Two proposed lower bounds for masses 5, 1 and ∞ and charges −1, −3/2 and 5

In the 3D continuum (ħ = 1), three particles with masses 5, 1 and ∞ and charges −1, −3/2 and 5 have
H = p₁²/10 + p₂²/2 + 3/(2r₁₂) − 5/r₁₃ − 15/(2r₂₃).
E is the bottom of the spectrum, with particle 3 fixed.
Test these claims.
(a) In exp(−25r₁₃ − 15r₂₃/2), H has a mean of −80.4350 and a variance of 83.76. The continuum starts at −125/2, so by Temple's inequality E ≥ −80.4350 − 83.76/(80.4350 − 125/2).
(b) The state exp(−25r₁₃ − 15r₂₃/2) minimizes the rest of H, and any change to it costs energy, so adding its repulsion gives E ≥ −725/8 + (3/2)·6.793.

Final and intermediate bounds are rounded outwards (lower ones down, upper ones up) unless marked otherwise, with a claim's repulsion rounded down and a claim's variance up. The gap comes from the printed bounds.

1. A trial state. Any state's mean energy bounds E from above. Put r₁₂ = x + y, r₁₃ = x + z, r₂₃ = y + z, with volume r₁₂r₁₃r₂₃ dx dy dz. For the weight exp(−αx − βy − γz), let Π = αβγ. In units of 1/Π³, the overlap (the integral of 1) is 2(α + β + γ)(αβ + αγ + βγ) − 4Π, and the integral of 1/r₁₂ is 2α²β² + (α + β + γ)Π. By parts, ψ = e^(−F) has ⟨p²⟩ = ⟨∇²F⟩/2. Take ψ = exp(−2r₁₃ − r₂₃/2).
ψ² has (α, β, γ) = (4, 1, 5), Π = 20 and overlap 2·10·29 − 4·20 = 500. 1/r₁₂ gives 2·4² + 200 = 232, 1/r₁₃ gives 2·20² + 200 = 1000 and 1/r₂₃ gives 2·5² + 200 = 250.
Then p₁² gives 2·1000 = 2000 and p₂² gives (1/2)·250 = 125. The kinetic energy is 0.1·2000 + (1/2)·125 = 525/2 and the net attraction is −(3/2)·232 + 5·1000 + (15/2)·250 = 6527.
Multiplying the exponents by λ gives ⟨H⟩ ≤ 0.525λ² − 13.054λ. At λ ≈ 12.43, E ≤ −13.054²/(4·0.525) ≤ −81.14.

2. A bound that holds. Without 3/(2r₁₂) the ground state is exp(−25r₁₃ − 15r₂₃/2), at −125/2 − 225/8 = −725/8, and the next level is 675/32 higher. The bare ground state has ⟨r₁₂⟩ = 3/50 + 3/15 − (3·25² + 7·25·(15/2) + 3·(15/2)²)/(2·(65/2)³) ≤ 0.2112, so by Cauchy–Schwarz 3/(2r₁₂) is at least (3/2)/0.2112 times its projector. That lifts this one state and leaves the next level where it is.
E ≥ −725/8 + min((3/2)/0.2112, 675/32) = −3675/44 ≥ −83.53.

3. The claims.
(a) comes to −85.10 (rounded up). That's true, as E ≥ −83.53, but the argument fails. Temple needs a lower bound on the second level, and the tail −6/r puts infinitely many levels below −125/2. Dropping the repulsion proves only that the second level is at least −2225/32.
(b) comes to −80.44 (rounded down), and is false: the trial state lies at least 0.7 below it. A small change costs only at second order, and lowers the repulsion at first order. First-order perturbation theory is an upper bound.

Result: −83.53 ≤ E ≤ −81.14. The gap is 2.9% of the trial state's total binding, 81.14.